One electron on the bare nuclei of C₃H₂O₂ (SMILES C#CC(=O)O)

The 7 nuclei of C₃H₂O₂ are fixed by this idealized Z-matrix, in bohr and degrees:
C1
C2 C1 2.25
C3 C2 2.7 C1 180
O4 C3 2.3 C2 124
O5 C3 2.55 C2 114 O4 180
H6 C1 2 C2 180
H7 O5 1.85 C3 103 C2 180
One nonrelativistic electron in ℝ³ has H = −½Δ − Σ Zᵢ/rᵢ in atomic units. We enclose the deepest levels of this ion, C₃H₂O₂³⁵⁺.

Bounds are rounded outwards (lower ones down, upper ones up). Percentages come from the printed numbers.

Near a nucleus Z, the other 6 attract by Φ + U₁ + U₂ + …, where the multipole Uₗ has the angular mean square (Mₗrˡ)²/(2l+1), so M₁ is the field. Its 1s level should be near e = −Z²/2 − Φ. Distances are shown rounded, but all sums use them unrounded.
C1: Φ = 6/2.25 + 6/4.95 + 8/6.52 + 8/6.42 + 1/2 + 1/8.05 ≈ 6.975, so e ≈ −24.975. The fields, 1.2 from C2, 0.25 from H6, 0.24 from C3, 0.19 from O5 and 2 more, combine to M₁ = 1.56; M₂ = 0.752 and M₃ = 0.188.
C2: Φ = 6/2.25 + 6/2.7 + 8/4.42 + 8/4.40 + 1/4.25 + 1/5.89 ≈ 8.921, so e ≈ −26.921. The fields, 1.2 from C1, 0.82 from C3, 0.41 from O5, 0.41 from O4 and 2 more, combine to M₁ = 0.333; M₂ = 0.971 and M₃ = 0.109.
C3: Φ = 6/4.95 + 6/2.7 + 8/2.3 + 8/2.55 + 1/6.95 + 1/3.47 ≈ 10.482, so e ≈ −28.482. The fields, 1.5 from O4, 1.2 from O5, 0.82 from C2, 0.24 from C1 and 2 more, combine to M₁ = 0.336; M₂ = 0.805 and M₃ = 0.477.
O4: Φ = 6/6.52 + 6/4.42 + 6/2.3 + 8/4.24 + 1/8.45 + 1/4.19 ≈ 7.129, so e ≈ −39.129. The fields, 1.1 from C3, 0.44 from O5, 0.31 from C2, 0.14 from C1 and 2 more, combine to M₁ = 1.93; M₂ = 0.611 and M₃ = 0.227.
O5: Φ = 6/6.42 + 6/4.40 + 6/2.55 + 8/4.24 + 1/8.32 + 1/1.85 ≈ 7.195, so e ≈ −39.195. The fields, 0.92 from C3, 0.44 from O4, 0.31 from C2, 0.29 from H7 and 2 more, combine to M₁ = 1.63; M₂ = 0.451 and M₃ = 0.194.

Cutting space into disjoint balls and their exterior, with Neumann conditions, lowers every level. For a nucleus alone in a ball of radius d, the slopes of hydrogen's regular s and p solutions at Zd give floors, in units of Z²: O (d = 1) has its first two levels above −0.501×64 and −0.159×64; C (d = 0.8) has its first two levels above −0.509×36 and −0.193×36; H (d = 0.5) has no level under −3.056. In C3's ball the others attract by at most Σ Z/(distance − 0.8) ≈ 6/4.15 + 6/1.9 + 8/1.5 + 8/1.75 + 1/6.15 + 1/2.67, which rounds up to 15.1. The exterior's potential is harmonic, so it is lowest on some ball's surface. For each ball, here are that attraction, the floors under its first two levels, and the floor under the potential on its surface.
ball | others | first | second | surface
C1 | 9.4 | −27.8 | −16.4 | −16.9
C2 | 12.3 | −30.7 | −19.3 | −19.8
C3 | 15.1 | −33.5 | −22.1 | −22.6
O4 | 10.4 | −42.5 | −20.6 | −18.4
O5 | 10.6 | −42.7 | −20.8 | −18.6
H7 (the worst H) | 12.2 | −15.3 | – | −14.2
So at most 5 levels lie under ρ = −22.6, set by C3's surface, and the ground energy is at least −42.7, against −648 for the united atom.

With that count, Temple's lower bound lies about σ²/(−22.6 − e) under the energy of a trial function with variance σ². A plain 1s has σ² ≈ M₁²/Z² + 9M₂²/2Z⁴ + 45M₃²/Z⁶. The factor 1 + Σ Uₗ(1/(lZ²) + r/((l+1)Z)), over l ≤ L, cancels those multipoles and gains about 9M₁²/4Z⁴ + 15M₂²/2Z⁶ + 525M₃²/8Z⁸.
C1: σ² ≈ 1.56²/36 + 0.752²/288 + 0.188²/1037 ≈ 0.070, and with every remainder bounded it is at most 0.070, costing 0.070/2.38 = 0.029. Polarizing gains 0.0042 + 9.1×10⁻⁵ + 1.4×10⁻⁶, and leaves σ² ≤ 0.0030, 0.00032, 0.00024 for L = 1, 2, 3.
C2: σ² ≈ 0.333²/36 + 0.971²/288 + 0.109²/1037 ≈ 0.0064, and with every remainder bounded it is at most 0.0066, costing 0.0066/4.32 = 0.0015. Polarizing gains 0.00019 + 0.00015 + 4.6×10⁻⁷, and leaves σ² ≤ 0.0035, 3.9×10⁻⁵, 3.2×10⁻⁵ for L = 1, 2, 3.
C3: σ² ≈ 0.336²/36 + 0.805²/288 + 0.477²/1037 ≈ 0.0056, and with every remainder bounded it is at most 0.0059, costing 0.0059/5.88 = 0.0010. Polarizing gains 0.00020 + 0.00010 + 8.9×10⁻⁶, and leaves σ² ≤ 0.0027, 0.00031, 3.3×10⁻⁵ for L = 1, 2, 3.
O4: σ² ≈ 1.93²/64 + 0.611²/910 + 0.227²/5825 ≈ 0.059, and with every remainder bounded it is at most 0.059, costing 0.059/16.5 = 0.0036. Polarizing gains 0.0020 + 1.1×10⁻⁵ + 2.0×10⁻⁷, and leaves σ² ≤ 0.00061, 4.9×10⁻⁵, 3.5×10⁻⁵ for L = 1, 2, 3.
O5: σ² ≈ 1.63²/64 + 0.451²/910 + 0.194²/5825 ≈ 0.042, and with every remainder bounded it is at most 0.042, costing 0.042/16.6 = 0.0025. Polarizing gains 0.0015 + 5.8×10⁻⁶ + 1.5×10⁻⁷, and leaves σ² ≤ 0.00032, 2.7×10⁻⁵, 1.8×10⁻⁵ for L = 1, 2, 3.

Lehmann's method treats the 5 functions together: if (H−λ)(H−ρ) is negative on the span of m of them, m levels lie between λ and ρ. Terms between sites are bounded by Cauchy–Schwarz. This and Ritz's upper bounds take 0.5 s of interval arithmetic. The table has each level's enclosure without polarization, its widths before rounding as L grows, and the best enclosure.
level | near | L=0 | widths at L=1, 2, 3 | best | width/Φ
1 | O5 | [−39.1978, −39.1952] | 2×10⁻⁵, 1×10⁻⁶, 1×10⁻⁶ | [−39.1967292, −39.1967282] | 1×10⁻⁵%
2 | O4 | [−39.1325, −39.1288] | 4×10⁻⁵, 3×10⁻⁶, 2×10⁻⁶ | [−39.130973, −39.130970] | 4×10⁻⁵%
3 | C3 | [−28.48285, −28.48185] | 0.0005, 5×10⁻⁵, 8×10⁻⁶ | [−28.482169, −28.482160] | 9×10⁻⁵%
4 | C2 | [−26.9225, −26.9209] | 0.0008, 1×10⁻⁵, 9×10⁻⁶ | [−26.921289, −26.921278] | 0.0001%
5 | C1 | [−25.005, −24.975] | 0.001, 0.0001, 0.0001 | [−24.9795, −24.9793] | 0.003%

The O levels spread over at least 0.0657, from O5 up to O4. The C levels spread over at least 3.50, from C3 up to C1. To more digits C1's e is in [−24.9750461, −24.9750460], so level 5 lies between 0.00425 and 0.00446 below it. The balls' −42.7 was 8.9% too low.